Lower bounds from smaller clusters, for a negative biexciton with hole masses 10 and 2 and electron masses 10, 10 and 1

Five point charges move in continuous three-dimensional space, with H = Σ pᵢ²/2mᵢ + Σᵢ<ⱼ qᵢqⱼ/rᵢⱼ and ħ = 1. Particles 1 to 5 have charges +1, −1, −1, +1, −1 and masses 10, 10, 10, 2, 1. E is the bottom of the spectrum, at zero total momentum, with identical particles symmetric in space. Labels such as 12 name groups of particles. Bound E by splitting H.

Bounds are rounded outwards (lower ones down, upper ones up). Gaps, and percentages of them, come from the printed numbers.

If H is split into pieces, E is at least the sum of their ground energies. An attraction −g/r with kinetic energy νk²/2, where the momentum k is conjugate to the separation, has the ground energy −g²/(2ν). An isolated pair has ν = 1/mᵢ + 1/mⱼ:
attracting pairs | g | ν | energy alone
12, 13 | 1 | 0.2 | −2.5
15 | 1 | 1.1 | −5/11
24, 34 | 1 | 0.6 | −5/6
45 | 1 | 1.5 | −1/3

Drop the repulsions (14, 23, 25, 35) and divide each particle's kinetic energy equally among its attractions. Rounded down, the pairs get ν₁₂ = ν₁₃ = 1/12; ν₁₅ = 8/15; ν₂₄ = ν₃₄ = 0.2166; ν₄₅ = 2/3, so E ≥ −½[2 × 1/(1/12) + 1/(8/15) + 2 × 1/0.2166 + 1/(2/3)] ≥ −18.305. Better, particle 1 gives 0.5 to 12 and 0.5 to 13; 2 gives all to 12; 3 gives all to 13; 4 gives 0.5 to 24 and 0.5 to 34; 5 gives 0.5 to 15 and 0.5 to 45. Then ν₁₂ = ν₁₃ = 0.15; ν₁₅ = ν₄₅ = 0.5; ν₂₄ = ν₃₄ = 0.25, and E ≥ −½[2 × 1/0.15 + 2 × 1/0.5 + 2 × 1/0.25] ≥ −12.667.

At zero total momentum p₁ can be eliminated, and any combination Σcₙpₙ with cⱼ − cᵢ = 1 (and c₁ = 0) is conjugate to the separation of i and j. A semidefinite program picks
k₁₂ = p₂ + 0.299p₃ + 0.52p₄ + 0.389p₅, ν₁₂ = 0.1755
k₁₃ = 0.299p₂ + p₃ + 0.52p₄ + 0.389p₅, ν₁₃ = 0.1755
k₁₅ = 0.033p₂ + 0.033p₃ + 0.075p₄ + p₅, ν₁₅ = 0.605
k₂₄ = −0.141p₂ + 0.065p₃ + 0.859p₄ + 0.148p₅, ν₂₄ = 0.324
k₃₄ = 0.065p₂ − 0.141p₃ + 0.859p₄ + 0.148p₅, ν₃₄ = 0.324
k₄₅ = −0.01p₂ − 0.01p₃ − 0.188p₄ + 0.812p₅, ν₄₅ = 0.646
To three decimals, Σνk² is 0.2p₂² + 0.2p₃² + 0.599p₄² + 1.098p₅² + 0.199p₂·p₃ + 0.2p₂·p₄ + 0.2p₂·p₅ + 0.2p₃·p₄ + 0.2p₃·p₅ + 0.2p₄·p₅, and twice the kinetic energy is 0.2p₂² + 0.2p₃² + 0.6p₄² + 1.1p₅² + 0.2p₂·p₃ + 0.2p₂·p₄ + 0.2p₂·p₅ + 0.2p₃·p₄ + 0.2p₃·p₅ + 0.2p₄·p₅. Unrounded, the latter minus the former is positive semidefinite. So E ≥ −½[2 × 1/0.1755 + 1/0.605 + 2 × 1/0.324 + 1/0.646] ≥ −10.385.

A triple can also keep part of a repulsion. Each takes a positive part of the kinetic form, which fixes its three ν (rounded here, with their shares of the isolated values; the rest of each is spent in triples that lack that pair). Its energy is at least inf (hφ)/φ for its Hamiltonian h and any φ > 0 (Barta). Here log φ is a polynomial of 255 terms in compactified distances, and Bernstein expansions verify the infimum. With optimized shares:
123: potential −0.61/r₁₂ − 0.61/r₁₃ + 0.7/r₂₃, with ν₁₂ = 0.1152 (58%), ν₁₃ = 0.1152 (58%), ν₂₃ = 0.0192 (9.6%). Its pair 12 alone would have −1.615, and the triple is above −1.6316.
125 (and likewise 135): potential −0.12/r₁₂ − 0.5/r₁₅ + 0.49/r₂₅, with ν₁₂ = 0.02322 (12%), ν₁₅ = 0.40311 (37%), ν₂₅ = 0.23284 (21%). Its pair 12 alone would have −0.3101, and the triple is above −0.3258.
124 (and likewise 134): potential −0.27/r₁₂ − 0.49/r₂₄ + 0.5/r₁₄, with ν₁₂ = 0.05936 (30%), ν₂₄ = 0.19550 (33%), ν₁₄ = 0.04075 (6.8%). Its pair 24 alone would have −0.6141, and the triple is above −0.6217.
234: potential −0.25/r₂₄ − 0.25/r₃₄ + 0.3/r₂₃, with ν₂₄ = 0.1388 (23%), ν₃₄ = 0.1388 (23%), ν₂₃ < 0.0001. Its pair 24 alone would have −0.2251, and the triple is above −0.2320.
245 (and likewise 345): potential −0.26/r₂₄ − 0.5/r₄₅ + 0.51/r₂₅, with ν₂₄ = 0.1222 (20%), ν₄₅ = 0.4520 (30%), ν₂₅ = 0.1041 (9.5%). Its pair 24 alone would have −0.2766, and the triple is above −0.2808.
No attraction goes to 145. So E ≥ −1.6316 − 2 × 0.3258 − 2 × 0.6217 − 0.2320 − 2 × 0.2808 ≥ −4.321.

From above, 300 correlated Gaussians give E ≤ −3.462, in ball arithmetic. Relative to that energy:
pieces | E ≥ | gap | seconds
pairs, equal shares | −18.305 | 429% | –
pairs, tuned shares | −12.667 | 266% | –
pairs, mixed momenta | −10.385 | 200% | 0.05
triples | −4.321 | 25% | 140
Thus −4.321 ≤ E ≤ −3.462, from the row for triples. Triples close 88% of the gap that pairs leave.

The rest is uncertified. The triples' own trial energies add up to −4.246, so up to about 8.7% of their gap comes from bounding them, and the rest from the splitting. With the repulsions dropped, the best triples would give about −10.1. In the Gaussian state the repulsion is 1.21 (14), 1.66 (23) and 0.00924 (25, 35), or 42% of the pairs' gap of 6.923. Each triple's mean in that state exceeds its bound. The last column is the loss, relative to |E|, of the best splitting without that triple and its copies.
triple | mean | excess, over all copies | loss without it
123 | −1.5625 | 0.0691 | 49%
125 (×2) | −0.2489 | 0.1538 | 11%
124 (×2) | −0.4701 | 0.3032 | 33%
234 | −0.0283 | 0.2037 | 8.1%
245 (×2) | −0.2171 | 0.1274 | 15%

The relaxations' optimal ⟨1/r⟩, beside the Gaussian state's:
pairs | coupling | pairs' optimum | triples' optimum | Gaussians
12, 13 | −1 | 5.70 | 2.9 | 3.46
14 | +1 | dropped | 0.32 | 1.21
15 | −1 | 1.65 | 0.51 | 0.00462
23 | +1 | dropped | 0.51 | 1.66
24, 34 | −1 | 3.09 | 1.2 | 1.44
25, 35 | +1 | dropped | not resolved | 0.00462
45 | −1 | 1.55 | 0.46 | 0.00462